Raising a lower bound with T1 and T2 operators, a few at a time: 6 electrons in 5 orbitals of oxazole with its C1–H6 bond stretched to 2.30 Å

Oxazole (C₃H₃NO, SMILES c1cocn1, with its heavy atoms numbered from the left), with its C1–H6 bond stretched from 1.07 to 2.30 Å. Bond lengths in Å: C1–C2 1.36. We keep 6 electrons in 5 localized RHF/6-31G orbitals, and freeze the other 30. Filled in the mean field: 1 = p(O), 2 = σ(C1–H6), 3 = π(C1–C2). Empty: 4 = σ*(C1–H6), 5 = π*(C1–C2).

Let a_p and b_p remove an up and a down electron from orbital p, and E_pq = a_p†a_q + b_p†b_q. Then H = Σ h_pq E_pq + ½ Σ (pq|rs) (E_pq E_rs − δ_qr E_ps) is defined by these rounded integrals, with h_pq = h_qp and (pq|rs) = (qp|rs) = (rs|pq). Any others are set to zero. That can drop small repulsion integrals, apart from their mean field, which we add to h. With that and the rounding, this H is only a model of the active space. Energies are in millihartree.
h11 = −2193, h22 = −1781, h33 = −1999, h44 = −1617, h55 = −1712, h13 = −80, h15 = −4, h24 = −304, h35 = −45
(11|11) = 676, (11|22) = 167, (11|33) = 288, (11|44) = 172, (11|55) = 315, (22|22) = 452, (22|33) = 292, (22|44) = 459, (22|55) = 306, (33|33) = 440, (33|44) = 295, (33|55) = 443, (44|44) = 496, (44|55) = 312, (55|55) = 468
(13|13) = 11, (15|15) = 35, (23|23) = 13, (24|24) = 178, (25|25) = 18, (34|34) = 10, (35|35) = 126, (45|45) = 16
(11|13) = 14, (11|15) = 95, (11|24) = 43, (11|35) = −45, (22|13) = −11, (22|15) = −26, (22|24) = 23, (22|35) = 74, (33|13) = 13, (33|15) = −37, (33|24) = 104, (33|35) = −2, (44|13) = −12, (44|15) = −26, (44|35) = 78, (55|13) = 11, (55|15) = −32, (55|24) = 116, (55|35) = 5
(12|23) = −2, (12|25) = −3, (12|34) = −2, (12|45) = −3, (13|15) = −3, (13|24) = −7, (13|35) = −32, (14|23) = −2, (14|25) = −3, (14|34) = −2, (14|45) = −3, (15|24) = −13, (15|35) = −2, (23|25) = 14, (23|34) = 11, (23|45) = 13, (24|35) = 45, (25|34) = 12, (25|45) = 16, (34|45) = 12

E₀ is the lowest energy of this finite-basis H for N↑ = 3 up and N↓ = 3 down electrons. Write u_p = a_p†a_p and d_p = b_p†b_p for the occupations. ⟨H⟩ is linear in the moments, the expectation values of normal-ordered products, which make up the reduced density matrices (RDMs). As H is real, we can take the state to be real, so that a product and its adjoint have the same moment. We also average every state over exchanging up and down, so that ⟨d1⟩ = ⟨u1⟩ and so on. Minimizing ⟨H⟩ over all values of the moments that meet a chosen set of necessary conditions is a semidefinite program, and gives a lower bound (the variational 2-RDM method, or bootstrap).

The N-representability conditions that we impose are:
- Sum rules: ⟨(N↑ − 3)X⟩ = ⟨(N↓ − 3)X⟩ = 0, where X is 1, a_p†a_q or b_p†b_q.
- The square O†O has ⟨O†O⟩ ≥ 0 for every real combination O of the operators in a chosen basis, so that their moment matrix ⟨A†B⟩ is positive semidefinite. It has a block for each way of changing N↑ and N↓, up to exchanging them: a†a (with b†b and 1), a†b, aa, ba, a†a†, a†b†, a and a†. Complete blocks give the P (pair), Q (hole pair) and G (particle–hole) conditions.

For a cubic operator O, the three-body terms cancel in the anticommutator {O†, O} = O†O + OO†, which we take as its square. So ⟨{O†, O}⟩ ≥ 0 is one more condition on the same moments (Erdahl). Cubic operators in the basis get blocks of their own, with entries ⟨{A†, B}⟩. The blocks are a†aa (with b†ba) and b†aa, which if complete give the T2 condition, and aaa and baa, which give T1.

This H is small enough to diagonalize, so we do that first. To make a trial state, we take the main kets of the exact lowest state, and optimize and round their amplitudes. This trial state, which we don't normalize, gives an upper bound. In its kets, pq creates the singlet pair a_p†b_q† + a_q†b_p†, and pp creates a_p†b_p†.
ψ = 500|11 22 33⟩ − 184|11 33 44⟩ − 86|11 22 55⟩ + 34|11 44 55⟩ + 27|11 23 45⟩ − 12|11 24 33⟩ − 10|22 33 55⟩ − 7|13 22 55⟩ − 6|12 33 45⟩ − 5|11 33 55⟩ + 4|33 44 55⟩ + 3|11 22 35⟩ − 3|11 22 44⟩ + 3|11 24 55⟩ + 3|13 44 55⟩ + 2|11 24 35⟩ + |24 33 55⟩
Its energy is U ≈ −7532.419, and its correlation energy, counted from its first ket, is 94. The orbitals hold 2.00, 1.75, 1.93, 0.25 and 0.07 electrons. By the gap we mean U minus the lower bound, and by a gain or loss a rise or fall of the lower bound. We also use E₀ to judge our progress and decide when to stop.

We start with every linear and quadratic operator in the basis. The bound is then −7535.52.

At each step we look for single operators or small groups that would rule out the current minimizer, and shortlist them, mainly by cheap estimates that use ψ. We try each candidate by solving again, and keep the one that raises the bound most per operator. Those that we show or work through are picked afterwards: the winner, and a sample that favours large gains and violations. Choices are made before rounding, and ties or very near ties are broken arbitrarily. Gains, losses and computed bounds follow from the rounded gaps, so a very small gain or loss shows as zero. Moments, matrix entries, weights and other diagnostics are each rounded from unrounded values, so they can disagree in the last digits, or show as zero when small. Numbers are computed in floating point unless they are called proved. Proved bounds are rounded outwards, and the windows between them come from the printed numbers, as do percentages. By the minimizer we mean the optimal moments, taken near their analytic centre if they aren't unique.

The dual solution is a certificate: it writes ⟨H⟩ as the bound plus nonnegative terms, such as weighted squares. A term's slack is its value in ψ, so the slacks add up to the gap and show where the bound, or ψ, falls short. In a tight certificate, an operator's square can therefore have a large weight only if the operator nearly annihilates ψ. A certificate's split into squares isn't unique, so squares that we quote in different places can come from different splits. If a square averages to −v at the minimizer, forcing it up to zero should raise the bound by about kv²/2, where k is its stiffness. A new operator often gains more than that, since it allows other squares too. One extra solve gives the stiffness of every square: 1/k = gᵀ(∇²Φ)⁻¹g, where g is the gradient of that average with respect to the independent moments, and Φ = −μ Σ log det is the interior-point solver's barrier, summed over the blocks and scalar inequalities, at the central path's point with μ = gap/200.

Step 1. The gap is 3.10. We try 14 candidates, and show 8.
Slack in each block or other part of the certificate, leaving out any that rounds to zero: a†a 1.82, a†b 0.40, ba 0.19, a†a† 0.16, a†b† 0.53.
Terms with most slack, taking at most one from each block: the square of a4†a5 + b4†b5 + 0.47 a2†a3 + 0.47 b2†b3 + … with weight 23 has 0.9; the square of a2†b4 − 0.55 a3†b5 − 0.52 a5†b5 − 0.5 a1†b5 + … with weight 79 has 0.24; the square of a2†b4† + a4†b2† + 0.98 a2†b2† + 0.38 a1†b1† + … with weight 40 has 0.18.
(a) The minimizer has ⟨u5d5⟩ = 0.036 (0.030 in ψ) and ⟨u4d5⟩ = 0.013 (0.009 in ψ). For A = b5†a5a4,
⟨{A†, A}⟩ = ⟨u5⟩ + ⟨u4u5⟩ − ⟨u4d5⟩ − ⟨u5d5⟩ = −0.0008
So O = A has ⟨{O†, O}⟩ = −0.00080, against 0.000057 in ψ.
Adding b5†a5a4 would give the enlarged matrix the lowest eigenvalue −0.00078, whose eigenvector's square has stiffness 110000, which suggests a gain of 0.03. It gains 0.04.
(b) The minimizer has ⟨a2†b3†b2a3⟩ = 0.0013 (0.0046 in ψ; coefficient 26 in ⟨H⟩, counting every term with this moment) and ⟨u3⟩ = 0.961 (0.966 in ψ). For A = b2†a4a2, B = b3†a4a3 and C = b3†a5a2,
⟨{A†, A}⟩ = ⟨u2⟩ + ⟨u2u4⟩ − ⟨u2d2⟩ − ⟨u2d4⟩ = 0.001
⟨{A†, B}⟩ = −⟨a2†b3†b2a3⟩ = −0.001, ⟨{B†, B}⟩ = ⟨u3⟩ + ⟨u3u4⟩ − ⟨u3d3⟩ − ⟨u3d4⟩ = 0.002
⟨{A†, C}⟩ = −⟨a2†b5†b4a3⟩ = 0.029, ⟨{B†, C}⟩ = ⟨a2†a5†a4a3⟩ = −0.027, ⟨{C†, C}⟩ = ⟨u3⟩ + ⟨u2u5⟩ − ⟨u2d3⟩ − ⟨u3d5⟩ = 0.14
So O = A − 0.9B − 0.4C has ⟨{O†, O}⟩ = −0.016, against 0.0032 in ψ.
Adding b2†a4a2, b3†a5a2 and b3†a4a3 would give eigenvalue −0.0078 and stiffness 43000, so we expect 1.3. They gain 0.97, though none of them helps alone.
(c) The minimizer has ⟨a2†b3†b2a3⟩ = 0.0013 (0.0046 in ψ; coefficient 26 in ⟨H⟩) and ⟨u5⟩ = 0.0374 (0.0347 in ψ). For A = b2a5a3, B = b3a5a2 and C = b3a4a3,
⟨{A†, A}⟩ = 1 − ⟨u2⟩ − ⟨u3⟩ − ⟨u5⟩ + ⟨u2d3⟩ + ⟨u2d5⟩ + ⟨u3u5⟩ = 0.002
⟨{A†, B}⟩ = ⟨a2†b3†b2a3⟩ = 0.001, ⟨{B†, B}⟩ = 1 − ⟨u2⟩ − ⟨u3⟩ − ⟨u5⟩ + ⟨u2u5⟩ + ⟨u2d3⟩ + ⟨u3d5⟩ = 0.002
⟨{A†, C}⟩ = ⟨a2†b5†b4a3⟩ = −0.029, ⟨{B†, C}⟩ = ⟨a2†a5†a4a3⟩ = −0.027, ⟨{C†, C}⟩ = 1 − 2⟨u3⟩ − ⟨u4⟩ + ⟨u3u4⟩ + ⟨u3d3⟩ + ⟨u3d4⟩ = 0.14
So O = A + 0.9B + 0.4C has ⟨{O†, O}⟩ = −0.015, against 0.0039 in ψ.
Adding b3a5a2, b3a4a3 and b2a5a3 would give eigenvalue −0.0074 and stiffness 42000, so we expect 1.1. They gain 0.87, though none of them helps alone.
Gains from other candidates: b2†a4a2 and b3†a5a2 → 0.51; b3†a4a2 → 0.04; b4a4a2 → 0.05; b5a4a2 and b4a4a3 → 0.37; b3a5a3 → 0.01.
We keep b2†a4a2, b3†a5a2 and b3†a4a3. To see why b2†a4a2 and b3†a5a2 go together, note that (b2†a4a2)†|11 23 45⟩ = −(b3†a5a2)†|11 33 44⟩. These kets have amplitudes 27 and −184 in ψ, so they cancel in the adjoint of b2†a4a2 − 0.15 b3†a5a2. Its square averages to 0.00089 in ψ, against 0.0052 for b2†a4a2 alone. The new certificate has b3†a5a2 in the square of b2†a4a2 − 0.75 b3†a4a3 − 0.34 b3†a5a2, with weight 119.

Step 2. The gap is 2.134. We try 24 candidates, and show 9.
Terms with most slack: the square of a2†a4 + b2†b4 + 0.8 a3†a5 + 0.8 b3†b5 + … with weight 85 has 0.35; the square of b5a4 + b4a5 + 0.29 b5a2 + 0.29 b2a5 + … with weight 29 has 0.28.
The off-diagonal moments that lower the minimizer's energy most, relative to ψ, are ⟨a2†b3†b5a4⟩ = −0.053 (−0.045 in ψ; coefficient 180 in ⟨H⟩), ⟨a2†a3†a5a4⟩ = −0.006 (0.004 in ψ; coefficient 132 in ⟨H⟩), ⟨d4a3†a5⟩ = −0.002 (0.001 in ψ; coefficient 312 in ⟨H⟩) and ⟨u4a3†a5⟩ = −0.0032 (−0.0003 in ψ; coefficient 264 in ⟨H⟩).
The minimizer has ⟨u3d3⟩ = 0.957 (0.961 in ψ). For A = b3a5a3,
⟨{A†, A}⟩ = 1 − 2⟨u3⟩ − ⟨u5⟩ + ⟨u3u5⟩ + ⟨u3d3⟩ + ⟨u3d5⟩ = −0.00059
So O = A has ⟨{O†, O}⟩ = −0.00059, against 0.00076 in ψ.
Adding b3a5a3 would give eigenvalue −0.00059 and stiffness 100000, so we expect 0.017. It gains 0.021.
Other candidates:
add | lowest eigenvector of the enlarged matrix | eigenvalue −v | eigenvector's square in ψ | k | kv²/2 | gain
b1†a5a2 | 0.9 b2†a4a2 − 0.4 b3†a4a3 − 0.2 b3†a5a2 + 0.04 b1†a5a2 | −0.00017 | 0.0011 | 880000 | 0.013 | 0.024
b2†a5a3 | 0.9 b2†a5a3 + 0.4 b2†a4a2 + 0.08 b3†a4a3 + … | −0.00044 | 0.00046 | 45000 | 0.004 | 0.007
b3†a4a2 | b3†a4a2 | −0.0013 | 0.00024 | 110000 | 0.093 | 0.106
b3†a5a4, b5†a5a2, b5†a4a3 | 0.8 b5†a5a2 − 0.6 b2†a4a2 + 0.1 b3†a5a2 + 0.1 b5†a4a3 + … | −0.0052 | 0.00048 | 34000 | 0.46 | 0.412
b4†a4a2 | 0.8 b3†a4a3 − 0.4 b4†a4a2 − 0.4 b2†a4a2 + 0.2 b3†a5a2 | −0.00074 | 0.0022 | 43000 | 0.012 | 0.034
b5†a3a2 | 0.7 b2†a4a2 − 0.7 b3†a4a3 − 0.2 b3†a5a2 − 0.04 b5†a3a2 | −0.0010 | 0.00034 | 910000 | 0.46 | 0.190
b5†a5a2 | 0.8 b2†a4a2 − 0.5 b5†a5a2 − 0.2 b3†a5a2 − 0.1 b3†a4a3 | −0.0023 | 0.0021 | 36000 | 0.10 | 0.124
b5†a5a2, b5†a4a3 | 0.7 b5†a5a2 − 0.6 b2†a4a2 + 0.2 b5†a4a3 + 0.1 b3†a5a2 + … | −0.0047 | 0.00079 | 32000 | 0.35 | 0.250
We keep b5†a3a2, which takes two electrons from σ(C1–H6) and π(C1–C2) and puts one into π*(C1–C2). The new certificate has b5†a3a2 in the square of b2†a4a2 − 0.86 b3†a4a3 − 0.29 b3†a5a2 − 0.05 b5†a3a2, with weight 111, and its cross terms with b5†a3a2 supply 11 of the coefficient 48 of ⟨a2†b3†b4a5⟩ in ⟨H⟩.

Step 3. The gap is 1.944. We try 26 candidates, and show 7.
The minimizer has ⟨a2†b5†b4a5⟩ = −0.004 (0.000 in ψ; coefficient 64 in ⟨H⟩) and ⟨u2u5⟩ = 0.0253 (0.0280 in ψ). For A = b2†a4a2, B = b5†a5a2, C = b3†a5a2 and D = b3†a5a4,
⟨{A†, A}⟩ = ⟨u2⟩ + ⟨u2u4⟩ − ⟨u2d2⟩ − ⟨u2d4⟩ = 0.0050
⟨{A†, B}⟩ = −⟨a2†b5†b4a5⟩ = 0.0038, ⟨{B†, B}⟩ = ⟨u5⟩ + ⟨u2u5⟩ − ⟨u2d5⟩ − ⟨u5d5⟩ = 0.0039
⟨{A†, C}⟩ = −⟨a2†b5†b4a3⟩ = 0.024, ⟨{B†, C}⟩ = ⟨a3†a5⟩ − ⟨d2a3†a5⟩ − ⟨d5a3†a5⟩ = −0.002, ⟨{C†, C}⟩ = ⟨u3⟩ + ⟨u2u5⟩ − ⟨u2d3⟩ − ⟨u3d5⟩ = 0.13
⟨{A†, D}⟩ = ⟨a2†b3†b2a5⟩ = −0.002, ⟨{B†, D}⟩ = −⟨a2†b3†b5a4⟩ = 0.053, ⟨{C†, D}⟩ = ⟨u5a2†a4⟩ − ⟨d3a2†a4⟩ = 0.01, ⟨{D†, D}⟩ = ⟨u3⟩ − ⟨u3d4⟩ − ⟨u3d5⟩ + ⟨u4u5⟩ = 0.85
So O = A − B − 0.2C + 0.1D has ⟨{O†, O}⟩ = −0.0068, against 0.0044 in ψ.
Adding b3†a5a4 and b5†a5a2 would give eigenvalue −0.0039 and stiffness 37000, so we expect 0.28. They gain 0.218, and separately they gain 0.014 and 0.131.
Other candidates:
add | eigenvector | −v | in ψ | k | kv²/2 | gain
b3†a4a2 | b3†a4a2 | −0.0013 | 0.00024 | 110000 | 0.093 | 0.111
b4†a4a2, b5†a4a3, b5†a5a4 | 0.7 b4†a4a2 + 0.6 b5†a5a4 + 0.2 b2†a4a2 − 0.2 b3†a4a3 + … | −0.0055 | 0.00037 | 37000 | 0.56 | 0.327
b4†a5a3 | 0.8 b3†a4a3 − 0.6 b4†a5a3 + 0.1 b3†a5a2 − 0.06 b2†a4a2 + … | −0.0022 | 0.00042 | 47000 | 0.11 | 0.074
b5†a5a2 | 0.8 b2†a4a2 − 0.5 b5†a5a2 − 0.2 b3†a5a2 − 0.08 b3†a4a3 + … | −0.0024 | 0.0018 | 38000 | 0.11 | 0.131
b5†a5a2, b5†a4a3 | 0.8 b5†a5a2 − 0.6 b2†a4a2 + 0.2 b5†a4a3 + 0.1 b3†a5a2 + … | −0.0049 | 0.00071 | 37000 | 0.44 | 0.310
b5a3a2, b5a5a2, b4a5a3 | 0.7 b4a5a3 − 0.7 b5a3a2 + 0.1 b5a5a2 | −0.0044 | 0.00068 | 37000 | 0.36 | 0.189
We keep b5†a5a2 and b5†a4a3. Note that b5†a5a2|11 23 45⟩ = b5†a4a3|11 33 44⟩ and b5†a5a2|11 24 35⟩ = −b5†a4a3|11 33 44⟩. In ψ, |11 23 45⟩, |11 24 35⟩ and |11 33 44⟩ have amplitudes 27, 2 and −184, so they cancel in b5†a5a2 + 0.14 b5†a4a3. Its square averages to 0.00085 in ψ, against 0.0045 for b5†a5a2 alone. The new certificate has b5†a4a3 in the square of b5†a5a2 − 0.36 b3†a4a3 − 0.32 b2†a4a2 + 0.2 b5†a4a3 + …, with weight 126, and its cross terms with b5†a4a3 supply 16 of the coefficient 56 of ⟨a2†b3†b2a5⟩ in ⟨H⟩.

Step 4. The gap is 1.634. We try 29 candidates, and show 11.
(a) The minimizer has ⟨u4d5⟩ = 0.0120 (0.0089 in ψ) and ⟨a4†b4†b5a5⟩ = 0.013 (0.004 in ψ; coefficient 32 in ⟨H⟩). For A = b4†a5a3 and B = b5†a4a3,
⟨{A†, A}⟩ = ⟨u4⟩ + ⟨u3u5⟩ − ⟨u3d4⟩ − ⟨u4d5⟩ = 0.00089
⟨{A†, B}⟩ = −⟨a4†b4†b5a5⟩ = −0.0129, ⟨{B†, B}⟩ = ⟨u5⟩ + ⟨u3u4⟩ − ⟨u3d5⟩ − ⟨u4d5⟩ = 0.137
So O = A + 0.1B has ⟨{O†, O}⟩ = −0.00032, against 0.0012 in ψ.
Adding b4†a5a3 would give eigenvalue −0.0028 and stiffness 53000, so we expect 0.21. It gains 0.090.
(b) The minimizer has ⟨u4⟩ = 0.128 (0.124 in ψ) and ⟨a3†b5†b4a4⟩ = −0.0026 (0.0000 in ψ; coefficient 48 in ⟨H⟩). For A = b4a4a2, B = b5a3a2 and C = b5a5a2,
⟨{A†, A}⟩ = 1 − ⟨u2⟩ − 2⟨u4⟩ + ⟨u2u4⟩ + ⟨u2d4⟩ + ⟨u4d4⟩ = 0.0005
⟨{A†, B}⟩ = ⟨a3†b5†b4a4⟩ = −0.0026, ⟨{B†, B}⟩ = 1 − ⟨u2⟩ − ⟨u3⟩ − ⟨u5⟩ + ⟨u2u3⟩ + ⟨u2d5⟩ + ⟨u3d5⟩ = −0.0001
⟨{A†, C}⟩ = ⟨a4†b4†b5a5⟩ = 0.013, ⟨{B†, C}⟩ = −⟨a3†a5⟩ + ⟨u2a3†a5⟩ + ⟨d5a3†a5⟩ = 0.003, ⟨{C†, C}⟩ = 1 − ⟨u2⟩ − 2⟨u5⟩ + ⟨u2u5⟩ + ⟨u2d5⟩ + ⟨u5d5⟩ = 0.14
So O = A + 0.9B − 0.1C has ⟨{O†, O}⟩ = −0.0060, against 0.0014 in ψ.
Adding b5a3a2, b4a4a2 and b5a5a2 would give eigenvalue −0.0033 and stiffness 46000, so we expect 0.25. They gain 0.106, and separately they gain 0.000, 0.000 and 0.000.
(c) The minimizer has ⟨a4†b5†b4a5⟩ = 0.0020 (0.0048 in ψ; coefficient 32 in ⟨H⟩) and ⟨u4d4⟩ = 0.1216 (0.1185 in ψ). For A = b4†a4a2, B = b5†a5a2 and C = b5†a4a3,
⟨{A†, A}⟩ = ⟨u4⟩ + ⟨u2u4⟩ − ⟨u2d4⟩ − ⟨u4d4⟩ = 0.0048
⟨{A†, B}⟩ = −⟨a4†b5†b4a5⟩ = −0.0020, ⟨{B†, B}⟩ = ⟨u5⟩ + ⟨u2u5⟩ − ⟨u2d5⟩ − ⟨u5d5⟩ = 0.0054
⟨{A†, C}⟩ = −⟨a2†b5†b4a3⟩ = 0.0248, ⟨{B†, C}⟩ = ⟨a2†a5†a4a3⟩ = −0.0264, ⟨{C†, C}⟩ = ⟨u5⟩ + ⟨u3u4⟩ − ⟨u3d5⟩ − ⟨u4d5⟩ = 0.137
So O = A − B − 0.4C has ⟨{O†, O}⟩ = −0.0048, against 0.0036 in ψ.
Adding b4†a4a2 would give eigenvalue −0.0033 and stiffness 17000, so we expect 0.093. It gains 0.133.
Gains from other candidates: b2†b5a3 → 0.005; b1†a4a1 → 0.017; b1†a5a4 → 0.031; b3†a4a2 and b3†a5a3 → 0.088; b3†a5a4 → 0.094; b3†a5a4, b4†a4a2 and b5†a4a1 → 0.357; b5†a2a1 → 0.019; b5†a4a1 → 0.053.
We keep b4†a4a2, which takes two electrons from σ(C1–H6) and σ*(C1–H6) and puts one into σ*(C1–H6). Note that b4†a4a2|11 23 45⟩ = −b5†a4a3|11 33 44⟩. These kets have amplitudes 27 and −184 in ψ, so they cancel in b4†a4a2 − 0.15 b5†a4a3. Its square averages to 0.00089 in ψ, against 0.0052 for b4†a4a2 alone. The new certificate has b4†a4a2 in the square of b2†a4a2 + 0.3 b4†a4a2 − 0.24 b5†a5a2 − 0.1 b5†a4a3 + …, with weight 197, and its cross terms with b4†a4a2 supply 28 of the coefficient 32 of ⟨a4†b5†b4a5⟩ in ⟨H⟩.

Step 5. The gap is 1.501. We try 26 candidates, and show 7.
Slack by part: a†a 0.72, a†b 0.05, ba 0.21, a†a† 0.04, a†b† 0.26, b†aa 0.22.
Terms with most slack: the square of a2†a4 + b2†b4 + 0.45 a3†a5 + 0.45 b3†b5 + … with weight 102 has 0.35; the square of b5†a5a2 − 0.91 b2†a4a2 − 0.48 b3†a4a3 − 0.31 b4†a4a2 + … with weight 97 has 0.16.
(a) The minimizer has ⟨d5a2†a4⟩ = −0.0021 (−0.0008 in ψ; coefficient 464 in ⟨H⟩) and ⟨u4d5⟩ = 0.0099 (0.0089 in ψ). For A = b5†a5a4, B = b5†a5a2 and C = b5†a4a3,
⟨{A†, A}⟩ = ⟨u5⟩ + ⟨u4u5⟩ − ⟨u4d5⟩ − ⟨u5d5⟩ = −0.0005
⟨{A†, B}⟩ = ⟨u5a2†a4⟩ − ⟨d5a2†a4⟩ = 0.0009, ⟨{B†, B}⟩ = ⟨u5⟩ + ⟨u2u5⟩ − ⟨u2d5⟩ − ⟨u5d5⟩ = 0.0053
⟨{A†, C}⟩ = −⟨u4a3†a5⟩ + ⟨d5a3†a5⟩ = 0.003, ⟨{B†, C}⟩ = ⟨a2†a5†a4a3⟩ = −0.026, ⟨{C†, C}⟩ = ⟨u5⟩ + ⟨u3u4⟩ − ⟨u3d5⟩ − ⟨u4d5⟩ = 0.14
So O = A − 0.7B − 0.1C has ⟨{O†, O}⟩ = −0.0020, against 0.00024 in ψ.
Adding b5†a5a4 would give eigenvalue −0.0019 and stiffness 22000, so we expect 0.040. It gains 0.088.
(b) The minimizer has ⟨a2†a5†a4a3⟩ = −0.0261 (−0.0228 in ψ; coefficient −128 in ⟨H⟩) and ⟨u4d4⟩ = 0.1206 (0.1185 in ψ). For A = b5†a5a2, B = b4†a4a2, C = b5†a4a3 and D = b3†a5a4,
⟨{A†, A}⟩ = ⟨u5⟩ + ⟨u2u5⟩ − ⟨u2d5⟩ − ⟨u5d5⟩ = 0.0053
⟨{A†, B}⟩ = −⟨a4†b5†b4a5⟩ = −0.00437, ⟨{B†, B}⟩ = ⟨u4⟩ + ⟨u2u4⟩ − ⟨u2d4⟩ − ⟨u4d4⟩ = 0.0053
⟨{A†, C}⟩ = ⟨a2†a5†a4a3⟩ = −0.0261, ⟨{B†, C}⟩ = −⟨a2†b5†b4a3⟩ = 0.0253, ⟨{C†, C}⟩ = ⟨u5⟩ + ⟨u3u4⟩ − ⟨u3d5⟩ − ⟨u4d5⟩ = 0.141
⟨{A†, D}⟩ = −⟨a2†b3†b5a4⟩ = 0.053, ⟨{B†, D}⟩ = ⟨a2†b3†b4a5⟩ = −0.051, ⟨{C†, D}⟩ = ⟨a3†b3†b5a5⟩ = −0.167, ⟨{D†, D}⟩ = ⟨u3⟩ − ⟨u3d4⟩ − ⟨u3d5⟩ + ⟨u4u5⟩ = 0.85
So O = A − 0.8B + 0.3C − 0.06D has ⟨{O†, O}⟩ = −0.0016, against 0.0015 in ψ.
Adding b3†a5a4 would give eigenvalue −0.0014 and stiffness 99000, so we expect 0.10. It gains 0.131.
Gains from other candidates: b1†a2a1 → 0.019; b1†a5a2 → 0.046; b4†a5a3 → 0.080; b5a3a2 and b4a4a2 → 0.052; b5a3a2, b4a4a2 and b5a5a2 → 0.120.
We keep b3†a5a4, which takes two electrons from σ*(C1–H6) and π*(C1–C2) and puts one into π(C1–C2). Note that (b5†a5a2)†|11 23 45⟩ = (b3†a5a4)†|11 22 33⟩ and (b5†a5a2)†|11 24 35⟩ = −(b3†a5a4)†|11 22 33⟩. In ψ, |11 23 45⟩, |11 24 35⟩ and |11 22 33⟩ have amplitudes 27, 2 and 500, so they cancel in the adjoint of b5†a5a2 − 0.05 b3†a5a4. Its square averages to 0.0021 in ψ, against 0.0045 for b5†a5a2 alone. The new certificate has b3†a5a4 in the square of b5†a5a2 − 0.54 b2†a4a2 + 0.53 b3†a4a3 − 0.05 b3†a5a4 + …, with weight 138, and its cross terms with b3†a5a4 supply −7.5 of the coefficient −8 of ⟨d3a3†a5⟩ in ⟨H⟩.

Step 6. The gap is 1.370. We try 26 candidates, and show 9.
(a) The minimizer has ⟨u2d5⟩ = 0.0291 (0.0283 in ψ) and ⟨u5d5⟩ = 0.0306 (0.0298 in ψ). For A = b5†a5a2, B = b5†a4a3, C = b5†a4a1 and D = b3†a5a4,
⟨{A†, A}⟩ = ⟨u5⟩ + ⟨u2u5⟩ − ⟨u2d5⟩ − ⟨u5d5⟩ = 0.00538
⟨{A†, B}⟩ = ⟨a2†a5†a4a3⟩ = −0.02515, ⟨{B†, B}⟩ = ⟨u5⟩ + ⟨u3u4⟩ − ⟨u3d5⟩ − ⟨u4d5⟩ = 0.1427
⟨{A†, C}⟩ = ⟨a1†a4†a5a2⟩ = 0.0078, ⟨{B†, C}⟩ = ⟨u4a1†a3⟩ − ⟨d5a1†a3⟩ = −0.0020, ⟨{C†, C}⟩ = ⟨u5⟩ + ⟨u1u4⟩ − ⟨u1d5⟩ − ⟨u4d5⟩ = 0.118
⟨{A†, D}⟩ = −⟨a2†b3†b5a4⟩ = 0.0512, ⟨{B†, D}⟩ = ⟨a3†b3†b5a5⟩ = −0.167, ⟨{C†, D}⟩ = ⟨a1†b3†b5a5⟩ = 0.013, ⟨{D†, D}⟩ = ⟨u3⟩ − ⟨u3d4⟩ − ⟨u3d5⟩ + ⟨u4u5⟩ = 0.84
So O = A + 0.14B − 0.06C − 0.03D has ⟨{O†, O}⟩ = −0.00021, against 0.00027 in ψ.
Adding b5†a4a1 would give eigenvalue −0.00061 and stiffness 430000, so we expect 0.080. It gains 0.093.
(b) The minimizer has ⟨u4⟩ = 0.1262 (0.1238 in ψ) and ⟨a3†b5†b4a4⟩ = −0.0014 (0.0000 in ψ; coefficient 48 in ⟨H⟩). For A = b4a4a2, B = b5a3a2 and C = b5a5a2,
⟨{A†, A}⟩ = 1 − ⟨u2⟩ − 2⟨u4⟩ + ⟨u2u4⟩ + ⟨u2d4⟩ + ⟨u4d4⟩ = −0.0004
⟨{A†, B}⟩ = ⟨a3†b5†b4a4⟩ = −0.0014, ⟨{B†, B}⟩ = 1 − ⟨u2⟩ − ⟨u3⟩ − ⟨u5⟩ + ⟨u2u3⟩ + ⟨u2d5⟩ + ⟨u3d5⟩ = −0.0001
⟨{A†, C}⟩ = ⟨a4†b4†b5a5⟩ = 0.012, ⟨{B†, C}⟩ = −⟨a3†a5⟩ + ⟨u2a3†a5⟩ + ⟨d5a3†a5⟩ = 0.003, ⟨{C†, C}⟩ = 1 − ⟨u2⟩ − 2⟨u5⟩ + ⟨u2u5⟩ + ⟨u2d5⟩ + ⟨u5d5⟩ = 0.14
So O = A + 0.7B − 0.1C has ⟨{O†, O}⟩ = −0.0038, against 0.0011 in ψ.
Adding b5a3a2, b4a4a2 and b5a5a2 would give eigenvalue −0.0025 and stiffness 52000, so we expect 0.16. They gain 0.222, and separately they gain 0.001, 0.018 and 0.000.
Gains from other candidates: b1†a2a1 → 0.020; b1†a3a2 → 0.007; b2†a5a3 → 0.032; b4†a5a3 → 0.118; b5†a5a4 → 0.121; b3a5a1, b2a5a2 and b3a5a3 → 0.125; b4a4a2 and b5a5a2 → 0.172.
We keep b5†a5a4, which takes two electrons from σ*(C1–H6) and π*(C1–C2) and puts one into π*(C1–C2).

Step 7. The gap is 1.249. We try 24 candidates, and show 9.
(a) The minimizer has ⟨u4⟩ = 0.1253 (0.1238 in ψ) and ⟨a3†b5†b4a4⟩ = −0.0015 (0.0000 in ψ; coefficient 48 in ⟨H⟩). For A = b4a4a2, B = b5a3a2 and C = b5a5a2,
⟨{A†, A}⟩ = 1 − ⟨u2⟩ − 2⟨u4⟩ + ⟨u2u4⟩ + ⟨u2d4⟩ + ⟨u4d4⟩ = −0.0001
⟨{A†, B}⟩ = ⟨a3†b5†b4a4⟩ = −0.0015, ⟨{B†, B}⟩ = 1 − ⟨u2⟩ − ⟨u3⟩ − ⟨u5⟩ + ⟨u2u3⟩ + ⟨u2d5⟩ + ⟨u3d5⟩ = 0.0007
⟨{A†, C}⟩ = ⟨a4†b4†b5a5⟩ = 0.011, ⟨{B†, C}⟩ = −⟨a3†a5⟩ + ⟨u2a3†a5⟩ + ⟨d5a3†a5⟩ = 0.003, ⟨{C†, C}⟩ = 1 − ⟨u2⟩ − 2⟨u5⟩ + ⟨u2u5⟩ + ⟨u2d5⟩ + ⟨u5d5⟩ = 0.14
So O = A + 0.6B − 0.1C has ⟨{O†, O}⟩ = −0.0028, against 0.0010 in ψ.
Adding b5a3a2, b4a4a2 and b5a5a2 would give eigenvalue −0.0020 and stiffness 64000, so we expect 0.13. They gain 0.142, and separately they gain 0.000, 0.002 and 0.000.
(b) The minimizer has ⟨u2d5⟩ = 0.0294 (0.0283 in ψ) and ⟨a2†a5†a4a3⟩ = −0.026 (−0.023 in ψ; coefficient −128 in ⟨H⟩). For A = b5†a5a2, B = b5†a4a3, C = b5†a4a1 and D = b3†a5a4,
⟨{A†, A}⟩ = ⟨u5⟩ + ⟨u2u5⟩ − ⟨u2d5⟩ − ⟨u5d5⟩ = 0.00584
⟨{A†, B}⟩ = ⟨a2†a5†a4a3⟩ = −0.02638, ⟨{B†, B}⟩ = ⟨u5⟩ + ⟨u3u4⟩ − ⟨u3d5⟩ − ⟨u4d5⟩ = 0.1422
⟨{A†, C}⟩ = ⟨a1†a4†a5a2⟩ = 0.0078, ⟨{B†, C}⟩ = ⟨u4a1†a3⟩ − ⟨d5a1†a3⟩ = −0.002, ⟨{C†, C}⟩ = ⟨u5⟩ + ⟨u1u4⟩ − ⟨u1d5⟩ − ⟨u4d5⟩ = 0.117
⟨{A†, D}⟩ = −⟨a2†b3†b5a4⟩ = 0.0534, ⟨{B†, D}⟩ = ⟨a3†b3†b5a5⟩ = −0.167, ⟨{C†, D}⟩ = ⟨a1†b3†b5a5⟩ = 0.013, ⟨{D†, D}⟩ = ⟨u3⟩ − ⟨u3d4⟩ − ⟨u3d5⟩ + ⟨u4u5⟩ = 0.84
So O = A + 0.15B − 0.06C − 0.03D has ⟨{O†, O}⟩ = −0.00025, against 0.00032 in ψ.
Adding b5†a4a1 would give eigenvalue −0.00059 and stiffness 670000, so we expect 0.12. It gains 0.103.
Gains from other candidates: b1†a3a2 → 0.010; b1†a4a3 → 0.005; b1†a5a4 → 0.080; b2†a2a1, b2†a3a2 and b3†a4a2 → 0.091; b3†a4a1 → 0.003; b3†a4a2 → 0.016; b4†a5a3 → 0.072.
We keep b5†a4a1, which takes two electrons from p(O) and σ*(C1–H6) and puts one into π*(C1–C2).

Step 8. The gap is 1.146. We try 23 candidates, and show 11.
(a) The minimizer has ⟨u3d4⟩ = 0.1199 (0.1177 in ψ) and ⟨a4†b4†b5a5⟩ = 0.011 (0.004 in ψ; coefficient 32 in ⟨H⟩). For A = b4†a5a3, B = b5†a5a4 and C = b5†a4a3,
⟨{A†, A}⟩ = ⟨u4⟩ + ⟨u3u5⟩ − ⟨u3d4⟩ − ⟨u4d5⟩ = 0.0002
⟨{A†, B}⟩ = −⟨a3†b5†b4a4⟩ = 0.0010, ⟨{B†, B}⟩ = ⟨u5⟩ + ⟨u4u5⟩ − ⟨u4d5⟩ − ⟨u5d5⟩ = 0.0002
⟨{A†, C}⟩ = −⟨a4†b4†b5a5⟩ = −0.011, ⟨{B†, C}⟩ = −⟨u4a3†a5⟩ + ⟨d5a3†a5⟩ = 0.002, ⟨{C†, C}⟩ = ⟨u5⟩ + ⟨u3u4⟩ − ⟨u3d5⟩ − ⟨u4d5⟩ = 0.14
So O = A − 0.7B + 0.1C has ⟨{O†, O}⟩ = −0.0022, against 0.0013 in ψ.
Adding b4†a5a3 would give eigenvalue −0.0020 and stiffness 32000, so we expect 0.064. It gains 0.072.
(b) The minimizer has ⟨u2u5⟩ = 0.0308 (0.0280 in ψ) and ⟨a4†b4†b5a5⟩ = 0.011 (0.004 in ψ; coefficient 32 in ⟨H⟩). For A = b5†b2a4, B = b4†b2a5 and C = b5†b4a4,
⟨{A†, A}⟩ = ⟨u5⟩ − ⟨u2u5⟩ + ⟨u2d4⟩ − ⟨u4d5⟩ = 0.0004
⟨{A†, B}⟩ = −⟨a4†b4†b5a5⟩ = −0.0108, ⟨{B†, B}⟩ = ⟨u4⟩ − ⟨u2u4⟩ + ⟨u2d5⟩ − ⟨u4d5⟩ = 0.14
⟨{A†, C}⟩ = −⟨u5a2†a4⟩ + ⟨d4a2†a4⟩ = 0.0099, ⟨{B†, C}⟩ = 0, ⟨{C†, C}⟩ = ⟨u5⟩ − ⟨u4u5⟩ + ⟨u4d4⟩ − ⟨u4d5⟩ = 0.14
So O = A + 0.1B − 0.07C has ⟨{O†, O}⟩ = −0.0011, against 0.00079 in ψ.
Adding b4†b2a5, b5†b2a4 and b5†b4a4 would give eigenvalue −0.0011 and stiffness 160000, so we expect 0.10. They gain 0.097, though none of them helps alone.
(c) The minimizer has ⟨u4⟩ = 0.1250 (0.1238 in ψ) and ⟨a4†b4†b5a5⟩ = 0.011 (0.004 in ψ; coefficient 32 in ⟨H⟩). For A = b4a4a2 and B = b5a5a2,
⟨{A†, A}⟩ = 1 − ⟨u2⟩ − 2⟨u4⟩ + ⟨u2u4⟩ + ⟨u2d4⟩ + ⟨u4d4⟩ = −0.0002
⟨{A†, B}⟩ = ⟨a4†b4†b5a5⟩ = 0.0108, ⟨{B†, B}⟩ = 1 − ⟨u2⟩ − 2⟨u5⟩ + ⟨u2u5⟩ + ⟨u2d5⟩ + ⟨u5d5⟩ = 0.14
So O = A − 0.1B has ⟨{O†, O}⟩ = −0.0010, against 0.00072 in ψ.
Adding b4a4a2 and b5a5a2 would give eigenvalue −0.0010 and stiffness 170000, so we expect 0.085. They gain 0.149, and separately they gain 0.017 and 0.000.
Gains from other candidates: b1†a5a2 → 0.044; b1†a5a4 → 0.061; b3†a3a2 → 0.006; b3†a4a2 → 0.003; b5a3a2, b4a4a2 and b5a5a2 → 0.170; b4a4a2 → 0.017; b4a4a2 and b4a5a3 → 0.051; b2a5a4 → 0.004.
We keep b4a4a2 and b5a5a2. The new certificate has b5a5a2 in the square of b4a4a2 − 0.04 b5a5a2, with weight 324.

Step 9. The gap is 0.997. We try 29 candidates, and show 9.
Slack by part: a†a 0.53, a†b 0.05, ba 0.12, a†a† 0.01, a†b† 0.16, b†aa 0.12, baa 0.01.
add | eigenvector | −v | in ψ | k | kv²/2 | gain
b1†a4a1 | 0.5 b2†a4a2 − 0.5 b5†a5a4 + 0.4 b1†a4a1 + 0.4 b4†a4a2 + … | −0.00018 | 0.000017 | 380000 | 0.006 | 0.010
b1†a4a3 | b3†a4a3 + 0.2 b4†a4a2 − 0.2 b5†a5a4 − 0.05 b1†a4a3 + … | −0.000072 | 0.00014 | 260000 | 0.001 | 0.002
b1†a5a4 | 0.8 b5†a5a2 − 0.5 b4†a4a2 − 0.2 b2†a4a2 + 0.02 b1†a5a4 + … | −0.00032 | 0.00019 | 1400000 | 0.072 | 0.075
b2†a5a3 | 0.7 b2†a5a3 − 0.6 b3†a4a3 + 0.4 b2†a4a2 − 0.1 b3†a5a2 + … | −0.0016 | 0.00026 | 14000 | 0.018 | 0.055
b3†a3a2 | 0.6 b3†a3a2 + 0.6 b3†a4a3 + 0.5 b4†a4a2 + 0.2 b2†a4a2 + … | −0.00047 | 0.00026 | 99000 | 0.011 | 0.019
b4†a5a3 | 0.7 b4†a5a3 − 0.5 b5†a5a2 + 0.4 b4†a4a2 − 0.3 b5†a5a4 + … | −0.0020 | 0.00044 | 17000 | 0.034 | 0.029
b3a3a2 | b4a4a2 − 0.03 b5a5a2 + 0.013 b3a3a2 | −0.00011 | 0.00012 | 810000 | 0.005 | 0.012
b5a3a2 | 0.8 b4a4a2 + 0.6 b5a3a2 − 0.05 b5a5a2 | −0.00053 | 0.00029 | 73000 | 0.010 | 0.021
b5a4a3 | 0.8 b4a4a2 + 0.6 b5a4a3 + 0.06 b5a5a2 | −0.0011 | 0.00025 | 22000 | 0.013 | 0.014
We keep b1†a5a4, which takes two electrons from σ*(C1–H6) and π*(C1–C2) and puts one into p(O).

Step 10. The gap is 0.922. We try 29 candidates, and show 7.
add | eigenvector | −v | in ψ | k | kv²/2 | gain
b5†b2a4, b5†b4a4, b5†b3a5 | 0.9 b5†b2a4 + 0.4 b5†b3a5 − 0.06 b5†b4a4 | −0.0011 | 0.00031 | 40000 | 0.024 | 0.034
b2†a5a2, b3†a4a2 | 0.9 b3†a4a2 − 0.4 b2†a5a2 | −0.00084 | 0.00044 | 38000 | 0.013 | 0.012
b2†a5a3 | 0.7 b2†a5a3 − 0.7 b3†a4a3 + 0.3 b2†a4a2 − 0.1 b3†a5a2 + … | −0.0014 | 0.00026 | 16000 | 0.016 | 0.054
b4†a5a3 | 0.7 b4†a5a3 − 0.5 b5†a5a2 + 0.3 b4†a4a2 − 0.3 b5†a5a4 + … | −0.0017 | 0.00038 | 19000 | 0.027 | 0.029
b2a4a2 | 0.9 b4a4a2 − 0.4 b2a4a2 − 0.04 b5a5a2 | −0.00013 | 0.000058 | 1800000 | 0.015 | 0.028
b3a5a2 | b4a4a2 + 0.1 b3a5a2 − 0.04 b5a5a2 | −0.000073 | 0.00011 | 1300000 | 0.003 | 0.011
b4a5a3 | 0.9 b4a4a2 + 0.5 b4a5a3 + 0.04 b5a5a2 | −0.00054 | 0.00021 | 17000 | 0.002 | 0.003
We keep b2†a5a3, which takes two electrons from π(C1–C2) and π*(C1–C2) and puts one into σ(C1–H6). Since b2†a5a3 takes an electron from the nearly empty π*(C1–C2), and its adjoint puts an electron into the nearly full π(C1–C2), both nearly annihilate ψ, and its square averages to only 0.0003 there. The new certificate has b2†a5a3 in the square of b3†a4a3 + 0.93 b5†a5a4 − 0.84 b2†a5a3 − 0.48 b5†a5a2 + …, with weight 32, and its cross terms with b2†a5a3 supply all of the coefficient 52 of ⟨a2†b4†b5a3⟩ in ⟨H⟩.

Step 11. The gap is 0.868. We try 31 candidates, and show 8.
Terms with most slack: the square of a2†a4 + b2†b4 + 0.39 a4†a2 − 0.54 + … with weight 134 has 0.33.
(a) The minimizer has ⟨u3d4⟩ = 0.1206 (0.1177 in ψ) and ⟨u4u5⟩ = 0.0021 (0.0041 in ψ). For A = b5†a5a4, B = b4†a5a3 and C = b5†a4a3,
⟨{A†, A}⟩ = ⟨u5⟩ + ⟨u4u5⟩ − ⟨u4d5⟩ − ⟨u5d5⟩ = 0.0002
⟨{A†, B}⟩ = −⟨a3†b5†b4a4⟩ = 0.00090, ⟨{B†, B}⟩ = ⟨u4⟩ + ⟨u3u5⟩ − ⟨u3d4⟩ − ⟨u4d5⟩ = 0.0007
⟨{A†, C}⟩ = −⟨u4a3†a5⟩ + ⟨d5a3†a5⟩ = 0.0024, ⟨{B†, C}⟩ = −⟨a4†b4†b5a5⟩ = −0.0070, ⟨{C†, C}⟩ = ⟨u5⟩ + ⟨u3u4⟩ − ⟨u3d5⟩ − ⟨u4d5⟩ = 0.15
So O = A − 0.9B − 0.1C has ⟨{O†, O}⟩ = −0.0011, against 0.0013 in ψ.
Adding b4†a5a3 would give eigenvalue −0.0012 and stiffness 38000, so we expect 0.027. It gains 0.043.
(b) The minimizer has ⟨u4⟩ = 0.1253 (0.1238 in ψ) and ⟨u2u3⟩ = 0.842 (0.846 in ψ). For A = b4a4a2 and B = b5a3a2,
⟨{A†, A}⟩ = 1 − ⟨u2⟩ − 2⟨u4⟩ + ⟨u2u4⟩ + ⟨u2d4⟩ + ⟨u4d4⟩ = 0.00034
⟨{A†, B}⟩ = ⟨a3†b5†b4a4⟩ = −0.00090, ⟨{B†, B}⟩ = 1 − ⟨u2⟩ − ⟨u3⟩ − ⟨u5⟩ + ⟨u2u3⟩ + ⟨u2d5⟩ + ⟨u3d5⟩ = 0.0006
So O = A + 0.8B has ⟨{O†, O}⟩ = −0.00072, against 0.00051 in ψ.
Adding b5a3a2 would give eigenvalue −0.00076 and stiffness 75000, so we expect 0.022. It gains 0.034.
(c) The minimizer has ⟨u4⟩ = 0.1253 (0.1238 in ψ). For A = b4a4a2, B = b5a5a2 and C = b3a2a1,
⟨{A†, A}⟩ = 1 − ⟨u2⟩ − 2⟨u4⟩ + ⟨u2u4⟩ + ⟨u2d4⟩ + ⟨u4d4⟩ = 0.000335
⟨{A†, B}⟩ = ⟨a4†b4†b5a5⟩ = 0.00699, ⟨{B†, B}⟩ = 1 − ⟨u2⟩ − 2⟨u5⟩ + ⟨u2u5⟩ + ⟨u2d5⟩ + ⟨u5d5⟩ = 0.146
⟨{A†, C}⟩ = −⟨a1†b3†b4a4⟩ = −0.0068, ⟨{B†, C}⟩ = −⟨a1†b3†b5a5⟩ = −0.013, ⟨{C†, C}⟩ = 1 − ⟨u1⟩ − ⟨u2⟩ − ⟨u3⟩ + ⟨u1u2⟩ + ⟨u1d3⟩ + ⟨u2d3⟩ = 0.85
So O = A − 0.05B + 0.01C has ⟨{O†, O}⟩ = −0.000037, against 0.00017 in ψ.
Adding b3a2a1 would give eigenvalue −0.000044 and stiffness 5300000, so we expect 0.005. It gains 0.010.
Gains from other candidates: b1†a4a3 → 0.005; b3†a4a1 → 0.003; b4†a5a1 → 0.002; b2a5a2 and b2a5a4 → 0.011; b3a5a2 → 0.023.
We keep b4†a5a3, which takes two electrons from π(C1–C2) and π*(C1–C2) and puts one into σ*(C1–H6). Since b4†a5a3 takes an electron from the nearly empty π*(C1–C2), and its adjoint puts an electron into the nearly full π(C1–C2), both nearly annihilate ψ, and its square averages to only 0.0006 there. The new certificate has b4†a5a3 in the square of b4†a4a2 + 0.79 b2†a4a2 − 0.79 b4†a5a3 + 0.29 b3†a4a3 + 0.22 b5†a5a4 + …, with weight 58, and its cross terms with b4†a5a3 supply 46 of the coefficient 48 of ⟨a3†b5†b4a4⟩ in ⟨H⟩.

Step 12. The gap is 0.825. We try 48 candidates, and show 4.
Gains from some candidates: b1†a4a1 → 0.004; b2†a5a1 → 0.017; b2†a3a2, b2†a5a2, b4†a5a2, b4†a4a3 and b4†a5a4 → 0.115; b4a3a2, b4a5a2, b2a4a3, b4a4a3 and b2a5a4 → 0.112.
A larger group can help where its members can't. So when progress is slow, we may also add many of a block's operators at once, and repeatedly drop those that the certificate needs least. Of the groups along the way that are small enough for one step (never over 14) and keep over 15% of the gain that the pruning starts with, we take the one that gains most per operator. Blocks that are hardly violated or lack fewer than four operators are left out. A dash means that the operators added gain too little to be worth pruning, or that pruning left no such group. In block a†aa the pruning starts from only 64 of the missing operators.
block | lowest eigenvalue if complete | missing operators | gain from all | group left by pruning | its gain | per operator
a†aa | −0.0024 | 175 | 0.708 | b3†b4a2, b3†b2a4, b5†b4a2, b5†b2a4, b5†b4a4 | 0.067 | 0.013
b†aa | −0.0013 | 37 | 0.414 | b2†a2a1, b2†a3a2, b2†a5a2, b4†a3a2, b4†a5a2, b4†a4a3, b4†a5a4 | 0.212 | 0.030
baa | −0.0013 | 48 | 0.392 | b4a4a1, b4a3a2, b4a5a2, b2a4a3, b4a4a3, b2a5a4, b4a5a4 | 0.175 | 0.025
We keep b2†a2a1, b2†a3a2, b2†a5a2, b4†a3a2, b4†a5a2, b4†a4a3 and b4†a5a4.

Step 13. The gap is 0.613. We try 31 candidates, and show 9.
Slack by part: a†a 0.20, a†b 0.03, ba 0.04, a†a† 0.02, a†b† 0.18, b†aa 0.14.
Terms with most slack: the square of a3†a5 + b3†b5 + 0.6 a2†a4 − 1.48 + … with weight 87 has 0.14; the square of a2†b3† + a3†b2† − 0.33 a1†b2† − 0.33 a2†b1† + … with weight 18 has 0.11.
add | eigenvector | −v | in ψ | k | kv²/2 | gain
b1†a5a2 | 0.6 b2†a4a2 − 0.6 b5†a5a4 + 0.5 b4†a4a2 + 0.04 b1†a5a2 + … | −0.00010 | 0.00010 | 800000 | 0.004 | 0.010
b1†a4a3, b3†a4a1, b3†a3a2 | 0.7 b3†a4a3 + 0.6 b3†a3a2 − 0.3 b4†a4a2 − 0.2 b3†a4a1 + … | −0.00055 | 0.00029 | 190000 | 0.029 | 0.058
b3†a5a3 | 0.6 b4†a5a4 − 0.5 b2†a5a2 − 0.4 b3†a5a3 + 0.3 b4†a4a3 + … | −0.00028 | 0.00014 | 210000 | 0.008 | 0.009
b4†a5a1 | 0.8 b4†a5a3 − 0.5 b2†a5a3 − 0.2 b5†a5a4 − 0.1 b4†a5a1 + … | −0.00024 | 0.00031 | 1000000 | 0.029 | 0.027
b5†a4a2 | 0.9 b5†a4a2 + 0.4 b4†a5a4 − 0.3 b2†a3a2 − 0.1 b4†a4a3 + … | −0.00019 | 0.000023 | 330000 | 0.006 | 0.005
b5†a5a3 | 0.8 b4†a5a4 − 0.5 b5†a5a3 − 0.3 b4†a4a3 + 0.1 b2†a3a2 + … | −0.00030 | 0.000037 | 110000 | 0.005 | 0.005
b3a2a1 | b4a4a2 − 0.03 b5a5a2 + 0.004 b3a2a1 | −0.000014 | 0.000026 | 17000000 | 0.002 | 0.003
b3a3a2 | b4a4a2 − 0.03 b5a5a2 + 0.007 b3a3a2 | −0.000028 | 0.000026 | 6200000 | 0.002 | 0.005
b2a4a2 | 0.8 b4a4a2 − 0.6 b2a4a2 − 0.03 b5a5a2 | −0.00018 | 0.000049 | 950000 | 0.015 | 0.023
We keep b4†a5a1, which takes two electrons from p(O) and π*(C1–C2) and puts one into σ*(C1–H6).

In tables, O combines the new operators, and perhaps some already in the basis, so that its square has a negative average at the minimizer.

Step 14, showing only what we keep:
step | gap | add | O | ⟨{O†, O}⟩ | in ψ | gain
14 | 0.586 | b2†a5a1 | b2†a5a3 − 0.9 b4†a5a3 − 0.3 b2†a5a1 + 0.2 b2†a4a2 + 0.2 b5†a5a2 + 0.1 b4†a5a1 | −0.00035 | 0.00049 | 0.021

Step 15. The gap is 0.565. We try 47 candidates, and show 7.
Gains from some candidates: b1†a4a1 → 0.010; b1†a5a2 → 0.013; b1†a4a3 → 0.011; b2†a4a1 → 0.005; b3†a5a3 → 0.009; b5†a5a3 → 0.005; b5a4a3 → 0.006.
We again add many operators at once and prune them. In block a†aa the pruning starts from only 64 of the missing operators.
block | lowest eigenvalue if complete | missing operators | gain from all | group left by pruning | its gain | per operator
a†aa | −0.0017 | 175 | 0.448 | u1a3, u2a3, u3a5, u5a3, b2†b5a2, d2a3, b2†b5a4, b2†b4a5, d3a3, b3†b5a5, b4†b5a2, d4a3, d4a5, b5†b4a2 | 0.024 | 0.0017
b†aa | −0.00073 | 28 | 0.154 | b1†a4a1, b1†a5a2, b5†a2a1, b5†a4a2 | 0.053 | 0.013
baa | −0.00070 | 48 | 0.133 | b2a2a1, b1a3a1, b3a3a1, b4a4a1, b5a5a1, b4a3a2, b2a4a2, b5a4a2, b2a5a2, b4a5a2, b4a4a3, b3a5a3, b5a5a3, b2a5a4 | 0.055 | 0.0039
We keep b1†a4a1, b1†a5a2, b5†a2a1 and b5†a4a2.

Step 16. The gap is 0.512. We try 34 candidates, and show 6.
Gains from some candidates: b3†a2a1 → 0.002; b3†a5a3 → 0.006; b5†a5a3 → 0.006; b1a3a2 → 0.002; b5a4a3 → 0.003; b4a5a3 → 0.002.
We again add many operators at once and prune them. In block a†aa the pruning starts from only 64 of the missing operators.
block | lowest eigenvalue if complete | missing operators | gain from all | group left by pruning | its gain | per operator
a†aa | −0.0016 | 175 | 0.396 | u2a5, u3a5, u4a3, u4a5, d1a5, b2†b3a4, d2a5, d3a3, d3a5, b4†b3a2, b4†b2a3, d4a5, b5†b3a3, d5a5 | 0.011 | 0.0008
b†aa | −0.00052 | 24 | 0.101 | b1†a4a2, b1†a4a3, b3†a4a1, b3†a4a2, b5†a5a3 | 0.050 | 0.010
baa | −0.00049 | 48 | 0.101 | b1a3a1, b3a3a1, b4a4a1, b1a5a1, b5a5a1, b2a4a2, b3a4a2, b5a4a2, b2a5a2, b4a5a2, b3a5a3, b5a5a3, b2a5a4 | 0.056 | 0.0043
We keep b1†a4a2, b1†a4a3, b3†a4a1, b3†a4a2 and b5†a5a3.

At step 14 we also tried adding many operators at once and pruning them, but got no better small group. With 33 operators added, the bound is −7532.881 and the gap is 0.462. We stop here, after trying two more steps and undoing them, because they gain little per operator. The first one's best candidate, b1†a5a3, would gain only 0.006. Adding many operators at once and pruning them gives no better small group.

To judge what completing one block would gain, we can add up kv²/2 over the negative eigenvectors that it would have at the last minimizer:
block | lowest eigenvalue | Σ kv²/2 | gain
a†aa | −0.0016 | 0.53 | 0.347
b†aa | −0.00033 | 0.033 | 0.051
aaa | 0 | 0 | 0.000
baa | −0.00029 | 0.024 | 0.059
Completing every cubic block would leave a gap of 0.114.

Call an orbital full if it holds over 1.5 electrons in ψ, empty if under 0.5, and otherwise half-full. This is what the bound loses when a whole class of operators is taken out of the basis, leaving aside the constant and any linear operators:
takes electrons from | puts them into | operators | loss
empty, full | full | 12 | 0.543
empty, empty | full | 2 | 0.070
full, full | full | 2 | 0.078
empty, full | empty | 10 | 0.906
full, full | empty | 3 | 0.112
empty, empty | empty | 2 | 0.223
empty, empty, full | – | 2 | 0.001

The sum-of-squares certificate for the conditions that we chose, rounded to rational numbers and verified in exact arithmetic, proves E₀ ≥ −7532.882. These are some of its main squares:
weight | operator | slack
379 | a2†b2† + 0.37 a4†b4† + 0.03 a3†b3† + … | 0.025
256 | a3†b3† − 0.21 a1†b5† − 0.21 a5†b1† + 0.17 a5†b5† + … | 0.009
95 | b3†b5 + 0.82 a3†a5 + 0.57 b2†b4 − 1.16 + … | 0.100
328 | b3†a4a3 + 0.13 b3†a5a2 − 0.12 b3†a4a1 − 0.08 b1†a4a3 + … | 0.027
203 | b4†a5a4 + 0.67 b3†a4a2 + 0.53 b2†a3a2 − 0.33 b2†a5a2 + … | 0.008
184 | b2†a4a2 + 0.59 b4†a4a2 − 0.22 b5†a5a2 − 0.14 b3†a5a2 + … | 0.003
Note that (b3†a4a3)†|11 23 45⟩ = (b3†a5a2)†|11 33 44⟩ and (b3†a4a3)†|11 24 35⟩ = −(b3†a5a2)†|11 33 44⟩. In ψ, |11 23 45⟩, |11 24 35⟩ and |11 33 44⟩ have amplitudes 27, 2 and −184, so they cancel in the adjoint of b3†a4a3 + 0.14 b3†a5a2. Its square averages to 0.00081 in ψ, against 0.0045 for b3†a4a3 alone.

With the trial state, we have proved −7532.882 ≤ E₀ ≤ −7532.418, a window of 0.464, or 0.49% of ψ's correlation energy. Our earlier diagonalization gave E₀ ≈ −7532.464, so the lower bound is off by 0.418 and the upper by 0.046.